Weighted cluster bounds for the t–J model on the square lattice of columnar dimers at n = 3/8

Spin-½ electrons move on an infinite two-dimensional lattice with sites A and B in each cell, and the operators c are projected so that no site is doubly occupied. Each cell's bonds, with the far end's cell offset in brackets, are of three types:
  α (dimers): A–B, with t = 1, J = 0.3
  β (between dimers): B–A(1,0), with t = 0.3, J = 0.03
  γ (between dimers): A–A(0,1), B–B(0,1), with t = 0.3, J = 0.03
Each site has four bonds.

  H = Σ_bonds [−t T_ij + J(S_i·S_j − (1/4) n_i n_j)],

with T_ij = Σ_σ (c†_iσ c_jσ + h.c.), n_i = n_i↑ + n_i↓ and S_i the spin at i. There are n = 3/8 electrons per site, or 3/4 per cell, and e is the ground-state energy per site. How well do clusters of 2 to 10 sites bound e from below?

Bounds are rounded outwards (lower ones down, upper ones up). Unless stated otherwise, gaps and percentages come from the printed numbers.

Single bonds. Sharing each site's terms equally among its bonds writes H − μ Σ n_i, with μ = −1.2, as a sum of two-site operators h.
  α, 1 per cell: h = −T_12 + 0.3 S_1·S_2 − 0.075 n_1 n_2 + 0.3(n_1 + n_2). With N = 0 to 2 electrons the lowest levels are 0, −0.7 and 0.3.
  β, 1 per cell: h = −0.3 T_12 + 0.03 S_1·S_2 − 0.0075 n_1 n_2 + 0.3(n_1 + n_2). The levels are 0, 0 and 0.57.
  γ, 2 per cell: the same h as β.
A cell has ⟨Σ n_i⟩ = 0.75, so e ≥ [−0.7 + 0 + 2 × (0) − 1.2 × 0.75]/2 = −0.8000.

Upper bounds come from trial states. Uncorrelated sites, filled at random, have energy about −0.0069. A Fermi sea with one fixed spin direction on each site (a net spin of 0.19 per site) gives e ≤ −0.4596. Separate strips holding 7/8 of the bonds, in matrix-product states of bond dimension 120, give e ≤ −0.4698. A gap is the distance from a lower bound to −0.4698, relative to the energy −0.0069 + 0.4698 = 0.4629 gained over the uncorrelated sites.

Anderson's clusters. Averaging a ground state over the lattice's symmetries keeps its energy and gives equivalent terms equal means. All sites are equivalent. So if a cluster operator h has the same total coefficient, for each type of term, as one cell of H − μ Σ n_i, then 2e − 0.75μ = ⟨h⟩, which is at least the lowest level λ of h over all sectors of particle number and Sᶻ. Each bound has its own best μ, and a cluster's means refer to a mixture of the lowest states of h with the right density. Several clusters (I, II, …) may share h, and then their λ add. In equal sharing, each of them counts once for every symmetric copy that it has per cell. The table gives the lower bound on e when each total is shared equally, and when the shares are optimized. Sites are named by position, so B10 is site B of cell (1,0).
row | sites | shape | bonds | largest sector | equal weights | optimized | gap | seconds
(a) | A00 B00 A01; A00 B00 A10 | path; path | 1α 1γ; 1α 1β | 6 | −0.6790 | −0.6552 | 40% | <0.1
(b) | A00 B00 B01 A10 | star | 1α 1β 1γ | 12 | −0.6428 | −0.6050 | 29% | <0.1
(c) | A00 B00 A01 B01 A10 | 4-ring, one dangling site | 2α 1β 2γ | 30 | −0.6128 | −0.5842 | 25% | <0.1
(d) | B00 A01 B01 B02 A11 | star | 1α 1β 2γ | 30 | −0.6352 | −0.5868 | 25% | <0.1
(e) | A00 B00 A01 B01 A10 B10 | 4-ring, two dangling sites | 3α 1β 2γ | 90 | −0.5821 | −0.5679 | 21% | 0.2
(f) | A00 B00 A01 B01 B02 A11 | 4-ring, two dangling sites | 2α 1β 3γ | 90 | −0.6142 | −0.5656 | 21% | 0.2
(g) | A00 B00 A01 B01 A02 B02 A11 | two 4-rings, one dangling site | 3α 1β 4γ | 210 | −0.5737 | −0.5489 | 17% | 0.3
(h) | A00 B00 A01 B01 A10 B10 A11 B11 | three 4-rings | 4α 2β 4γ | 560 | −0.5442 | −0.5413 | 15% | 0.3
(i) | B01 A10 B10 A11 B11 A12 B12 A21 | two 4-rings, two dangling sites | 3α 2β 4γ | 560 | −0.5915 | −0.5282 | 13% | 0.6
(j) | A00 B00 A01 B01 A02 B02 A10 A11 B11 | three 4-rings, one dangling site | 4α 2β 5γ | 1680 | −0.5508 | −0.5262 | 12% | 3
(k) | A00 B00 A01 B01 A02 B02 B03 A11 A12 | three 4-rings, one dangling site | 3α 2β 6γ | 1680 | −0.5902 | −0.5374 | 15% | 4
(l) | A00 B00 A01 B01 A02 B02 A10 B10 A11 B11 | four 4-rings | 5α 2β 6γ | 4200 | −0.5330 | −0.5217 | 11% | 17
(m) | B00 A01 B01 A02 B02 B03 A10 A11 B11 A12 | three 4-rings, two dangling sites | 3α 3β 6γ | 4200 | −0.5983 | −0.5265 | 12% | 18
With equal weights (f), (i), (j), (k) and (m) each lose to some smaller cluster. Optimized, (i) with 8 sites beats every equal-weight row. At equal size, optimized (i) beats (h) despite having fewer bonds.

Number the sites as listed, from 1. Row (a) has bonds α 12, γ 13 in I and α 12, β 23 in II. Its optimized weights, at μ = −0.47, round to
  h on I = −0.67 T_12 − 0.6 T_13 + 0.2 S_1·S_2 + 0.06 S_1·S_3 − 0.05 n_1 n_2 − 0.015 n_1 n_3 + 0.53 n_1 + 0.08 n_2 + 0.02 n_3.
  h on II = −0.33 T_12 − 0.3 T_23 + 0.1 S_1·S_2 + 0.03 S_2·S_3 − 0.025 n_1 n_2 − 0.0075 n_2 n_3 + 0.04 n_1 + 0.26 n_2 + 0.01 n_3.
With 0, 1, 2, … electrons the lowest levels are about 0.00, −0.640, −0.640, 0.41 on I; 0.00, −0.318, −0.319, 0.20 on II. The proved minima give e ≥ [−0.6401 − 0.3186 − 0.47 × 0.75]/2 = −0.6556. A separate certificate, not shown, has less rounded coefficients, and its own minima over all particle numbers give −0.6552.

Row (e) has bonds α 12 34 56, β 25, γ 13 24. Its optimized weights, at μ = −0.66, round to
  h = −0.58 T_12 − 0.16 T_34 − 0.26 T_56 − 0.3 T_25 − 0.23 T_13 − 0.37 T_24 − 0.03 S_1·S_2 − 0.3 S_3·S_4 + 0.63 S_5·S_6 + 0.03 S_2·S_5 + 0.06 S_1·S_3 − 0.205 n_1 n_2 + 0.13 n_5 n_6 − 0.0075 n_2 n_5 + 0.015 n_1 n_3 − 0.03 n_2 n_4 + 0.32 n_1 + 0.51 n_2 + 0.05 n_3 + 0.08 n_4 + 0.24 n_5 + 0.12 n_6.
The levels are about 0.00, −0.48, −0.640, −0.641, −0.53, −0.29, 0.64. The proved minimum gives e ≥ [−0.6414 − 0.66 × 0.75]/2 = −0.5682. A separate certificate with less rounded coefficients gives −0.5679.

Row (f) has bonds α 12 34, β 46, γ 13 24 45. Its optimized weights, at μ = −0.59, round to
  h = −0.01 T_12 − 0.99 T_34 − 0.3 T_46 − 0.18 T_13 − 0.24 T_24 − 0.18 T_45 − 0.08 S_1·S_2 + 0.38 S_3·S_4 + 0.03 S_4·S_6 + 0.05 S_1·S_3 − 0.12 S_2·S_4 + 0.13 S_4·S_5 + 0.27 n_1 n_2 − 0.345 n_3 n_4 − 0.0075 n_4 n_6 − 0.07 n_1 n_3 − 0.065 n_2 n_4 + 0.12 n_4 n_5 − 0.07 n_1 − 0.1 n_2 + 0.61 n_3 + 0.81 n_4 − 0.05 n_5 − 0.02 n_6.
The levels are about 0.00, −0.52, −0.689, −0.690, −0.642, −0.43, 0.74. The proved minimum gives e ≥ [−0.6898 − 0.59 × 0.75]/2 ≥ −0.5662. A separate certificate with less rounded coefficients gives −0.5656.

Row (i) has bonds α 23 45 67, β 14 58, γ 24 35 46 57. In its certificate, at μ = −0.68, h is the sum over rows of the coefficient times the average of the operators.
operators | equal share | mean at equal shares (uncertified) | optimized coefficient, rounded
T_ij on α bonds, total −1:
  T_23, T_67 | 2/3 | 0.90 | −0.07
  T_45 | 1/3 | 0.75 | −0.93
S_i·S_j on α bonds, total 0.3:
  S_2·S_3, S_6·S_7 | 2/3 | −0.02 | −0.29
  S_4·S_5 | 1/3 | −0.06 | 0.59
n_i n_j on α bonds, total −0.075:
  n_2 n_3, n_6 n_7 | 2/3 | 0.03 | 0.09
  n_4 n_5 | 1/3 | 0.08 | −0.165
n_i, total 1.36:
  n_1, n_8 | 1/4 | 0.08 | 0
  n_2, n_3, n_6, n_7 | 1/2 | 0.48 | −0.03
  n_4, n_5 | 1/4 | 0.46 | 1.39
The terms that leave no choice add −0.3(T_14 + T_58)/2 − 0.6(T_24 + T_35 + T_46 + T_57)/4 + 0.03(S_1·S_4 + S_5·S_8)/2 − 0.0075(n_1 n_4 + n_5 n_8)/2 + 0.06(S_2·S_4 + S_3·S_5 + S_4·S_6 + S_5·S_7)/4 − 0.015(n_2 n_4 + n_3 n_5 + n_4 n_6 + n_5 n_7)/4.
The levels are about 0.00, −0.41, −0.546, −0.547, −0.546, −0.515, −0.47, −0.33, 0.75. The proved minimum gives e ≥ [−0.5466 − 0.68 × 0.75]/2 = −0.5283. A separate certificate with less rounded coefficients gives −0.5282. Equal weights let ⟨n_2⟩ exceed ⟨n_1⟩ by 0.40, and the optimum brings both to about 0.38.

Reweighting (i) gains 0.0633, or 52% of its gap at equal weights. By the unrounded bounds of separate runs, reweighting only n_i gives 81% of that gain, only T_ij gives 27%, only S_i·S_j gives 4% and only n_i n_j gives 4%. Reweighting all but n_i gives 28%, all but T_ij gives 97%, all but S_i·S_j gives 99% and all but n_i n_j gives over 99%.

The gap 0.0584 of (i) splits among the terms of H by the difference of their uncertified means:
term | coefficient per site | mean in the bound | in the best trial state | part of the gap
T_ij on α bonds | −0.5 | 0.690 | 0.700 | −0.005
T_ij on β bonds | −0.15 | 0.441 | 0.198 | 0.036
T_ij on γ bonds | −0.3 | 0.366 | 0.282 | 0.025
S_i·S_j on α bonds | 0.15 | −0.019 | −0.013 | 0.001
Five smaller terms, not listed, make up 0.001.

Result: −0.5217 ≤ e ≤ −0.4698, a gap of 11%. The lower bound comes from row (l), by a separate certificate that is not shown. The best mean-field energy found, −0.4596, is too high by 0.0102 to 0.0621.